Casimir bounds for Fe₈ as an 8-site fragment of the face-centred cubic lattice

All 8 sites are Fe³⁺ (s = 5/2). H = Σ J Sᵢ·Sⱼ over 15 bonds (model values, cm⁻¹):
J = 30 on 1–3, 1–5, 1–7, 2–7, 2–8, 3–5, 4–6, 4–8, 6–8
J = 20 on 1–2, 7–8
J = 10 on 2–4, 2–6, 3–7, 5–7
Bound E₀, the lowest of its 1,679,616 energies, by splitting H into solvable pieces.

Bounds are rounded outwards (lower ones down, upper ones up). Gaps, the slack and its shares come from the printed numbers.

If H is a sum of pieces, E₀ is at least the sum of their lowest eigenvalues. S(A) sums the spins on the sites A, so S(A)² = Σ s(s+1) + 2Σ Sᵢ·Sⱼ. Two such spins of sizes a and b, coupled to c (written a ⊗ b → c), have S(A)·S(B) = [c(c+1) − a(a+1) − b(b+1)]/2. Images are under the 8 symmetries generated by (4 6) and (1 8)(2 7)(3 4)(5 6).

Minimizing each bond, E₀ ≥ −2×20×(5/2)×(5/2 + 1) − 9×30×(5/2)×(5/2 + 1) − 4×10×(5/2)×(5/2 + 1) = −3062.5. That would need S₂·S(1,4,6,7,8) = −5×8.75 = −43.75, below its minimum −33.75.

A star is a site with some of its neighbours. A linear program shares the couplings among stars:
  15 S₁·S(2,3,5,7) ≥ −15×(5/2)×(10 + 1) = −412.5; likewise S₈·S(2,4,6,7)
  10 S₂·S(4,6,7,8) ≥ −10×(5/2)×(10 + 1) = −275; likewise S₇·S(1,2,3,5)
  5 S₂·S(1,7,8) ≥ −5×(5/2)×(15/2 + 1) = −106.25; likewise S₇·S(1,2,8)
  15 S₃·S(1,5) ≥ −15×(5/2)×(5 + 1) = −225; likewise S₄·S(6,8), S₅·S(1,3) and S₆·S(4,8)
Pairs in several pieces get their full J: 15 + 5 = 20 on 1–2; 2×15 = 30 on 1–3, 3–5; 15 + 10 + 5 = 30 on 1–7; 2×10 + 2×5 = 30 on 2–7 (and pairs equivalent by symmetry). So E₀ ≥ −2×412.5 − 2×275 − 2×106.25 − 4×225 = −2487.5. No weights do better: ⟨Sᵢ·Sⱼ⟩ = −6.25 on 1–2, 1–7, 2–4, 2–6, 2–8, 3–7, 5–7, 7–8; −7.5 on 1–3, 1–5, 3–5, 4–6, 4–8, 6–8; −8.75 on 2–7 obeys all such inequalities at this energy. But it makes S(1,3,5,7)² = 35 + 2×(−3×7.5 − 3×6.25) = −47.5, below its minimum 0.

Adding triangles and tetrahedra:
  5 S(1,3,5,7)² ≥ 0; likewise S(2,4,6,8)²
  5 S₁·S(2,7) ≥ −5×(5/2)×(5 + 1) = −75; likewise S₈·S(2,7)
  7.5 S(1,2,7)² ≥ 7.5×(1/2)×(3/2) = 5.625; likewise S(2,7,8)²
  10 S(1,3,5)² ≥ 10×(1/2)×(3/2) = 7.5; likewise S(4,6,8)²
Pairs in several pieces get their full J: 15 + 5 = 20 on 1–2; 20 + 10 = 30 on 1–3, 3–5; 15 + 10 + 5 = 30 on 1–7; 2×15 = 30 on 2–7 (and pairs equivalent by symmetry). Subtract the squares' s(s+1) terms, 145×8.75 = 1268.75. So E₀ ≥ −2×75 + 2×5.625 + 2×7.5 − 1268.75 = −1392.5. Bicliques such as S(1,7)·S(2,3,5) gain nothing.

S(A)², S(B)² and S(A)·S(B) commute, so mixed pieces are solvable too, bonded or not:
  6.6 S₁·S(2,3,5,7) + 1.5 S(2,3,5,7)² is least at 5/2 ⊗ 5 → 5/2: 6.6×(−15) + 1.5×30 = −54 [2 images]
  13.4 S(1,8)·S(2,7) + 10.4 S(2,7)² is least at 5 ⊗ 3 → 2: 13.4×(−18) + 10.4×12 = −116.4
  10 S₂·S(4,6,8) + 11.7 S(4,6,8)² is least at 5/2 ⊗ 1/2 → 2: 10×(−1.75) + 11.7×0.75 = −8.725 [2 images]
  −3 S(2,7)·S(3,5) + 0.8 S(2,7)² + 1.8 S(3,5)² is least at 5 ⊗ 4 → 9: −3×20 + 0.8×30 + 1.8×20 = 0 [2 images]
Pairs in several pieces get their full J: 13.4 + 6.6 = 20 on 1–2; 23.4 + 6.6 = 30 on 1–3; 13.4 + 10 + 6.6 = 30 on 1–7; 3 − 3 = 0 on 2–3; 10 + 3 − 3 = 10 on 2–4; 20.8 + 2×3 + 2×1.6 = 30 on 2–7; 23.4 + 3.6 + 3 = 30 on 3–5 (and pairs equivalent by symmetry). Subtract the squares' s(s+1) terms, 113.4×8.75 = 992.25. So E₀ ≥ −2×54 − 116.4 − 2×8.725 − 992.25 = −1234.1.

Any state's mean energy bounds E₀ from above. A collinear state with 2, 3, 4, 7 down frustrates 1–5, 2–4, 2–7, 3–7, 6–8 and gives −6×187.5 − 2×125 − 2×62.5 + 2×62.5 + 3×187.5 = −812.5. In a coupled state Sᵢ acts as gᵢS(A) (projection theorem), with g = 1 at first. Joining A to B adds the energy K times the product S(A)·S(B), where K = Σ J gᵢgⱼ over the bonds between them:
  S₃ with S₅, 5/2 ⊗ 5/2 → 2: product (6 − 8.75 − 8.75)/2 = −5.75, K = 30, energy −172.5; g scales by 1/2 and 1/2.
  S₄ with S₆, 5/2 ⊗ 5/2 → 2: product (6 − 8.75 − 8.75)/2 = −5.75, K = 30, energy −172.5; g scales by 1/2 and 1/2.
  S₂ with S₇, 5/2 ⊗ 5/2 → 3: product (12 − 8.75 − 8.75)/2 = −2.75, K = 30, energy −82.5; g scales by 1/2 and 1/2.
  S(2,7) with S(3,5), 3 ⊗ 2 → 5: product (30 − 12 − 6)/2 = 6, K = 2×10×(1/2)×(1/2) = 5, energy 30; g scales by (12 + 6)/30 = 3/5 and 2/5.
  S₁ with S(2,3,5,7), 5/2 ⊗ 5 → 5/2: product (8.75 − 8.75 − 30)/2 = −15, K = 20×(3/10) + 2×30×(1/5) + 30×(3/10) = 27, energy −405; g scales by (8.75 − 15)/8.75 = −5/7 and 12/7.
  S(1,2,3,5,7) with S(4,6), 5/2 ⊗ 2 → 9/2: product (24.75 − 8.75 − 6)/2 = 5, K = 2×10×(1/2)×(18/35) = 36/7, energy 180/7; g scales by (8.75 + 5)/24.75 = 5/9 and 4/9.
  S(1…7) with S₈, 9/2 ⊗ 5/2 → 2: product (6 − 24.75 − 8.75)/2 = −13.75, K = 30×(2/7) + 2×30×(2/9) + 20×(2/7) = 580/21, energy −7975/21.
So E₀ ≤ −2×172.5 − 82.5 + 30 − 405 + 180/7 − 7975/21 = −48575/42, with S = 2.

method | certified E₀ | relative gap to −1183.4
15 bonds | ≥ −3062.5 | 159%
+ 90 stars | ≥ −2487.5 | 110%
+ 12 triangles and tetrahedra | ≥ −1392.5 | 18%
+ 13 bicliques | ≥ −1392.5 | 18%
7 pieces as above | ≥ −1234.1 | 4.3%
best mixed pieces found (0.3 s) | ≥ −1233.7 | 4.3%
SDP, ⟨O†O⟩ ≥ 0 for O linear in the spins (10 moments, <0.1 s) | ≥ −1312.6 | 11%
SDP, O quadratic (109 moments, 0.2 s) | ≥ −1195.7 | 1.0%
collinear | ≤ −812.5 | 31%
coupled | ≤ −1156.5 | 2.3%
matrix-product state (24 multiplets kept, S = 2, 4 s) | ≤ −1183.4 | 0

Uncertified ⟨Sᵢ·Sⱼ⟩, averaged over images, in the matrix-product state (coupled state in brackets): −3.59 (−4.21) on 1–2, −3.02 (−3.03) on 1–3, −4.98 (−4.21) on 1–7, 1.08 (1.39) on 2–4, −2.55 (−2.75) on 2–7, −5.75 (−5.75) on 3–5. The last split's slack, −1183.4 + 1234.1 = 50.7, divides among its pieces by how far their means in that state (from unrounded correlations) exceed their minima:
piece | mean | minimum | share with images
10 S₂·S(4,6,8) + 11.7 S(4,6,8)² | 3 | −8.725 | 46%
13.4 S(1,8)·S(2,7) + 10.4 S(2,7)² | −100.9 | −116.4 | 31%
−3 S(2,7)·S(3,5) + 0.8 S(2,7)² + 1.8 S(3,5)² | 3.9 | 0 | 15%
6.6 S₁·S(2,3,5,7) + 1.5 S(2,3,5,7)² | −52.1 | −54 | 7%
Rounding makes the shares total 99%.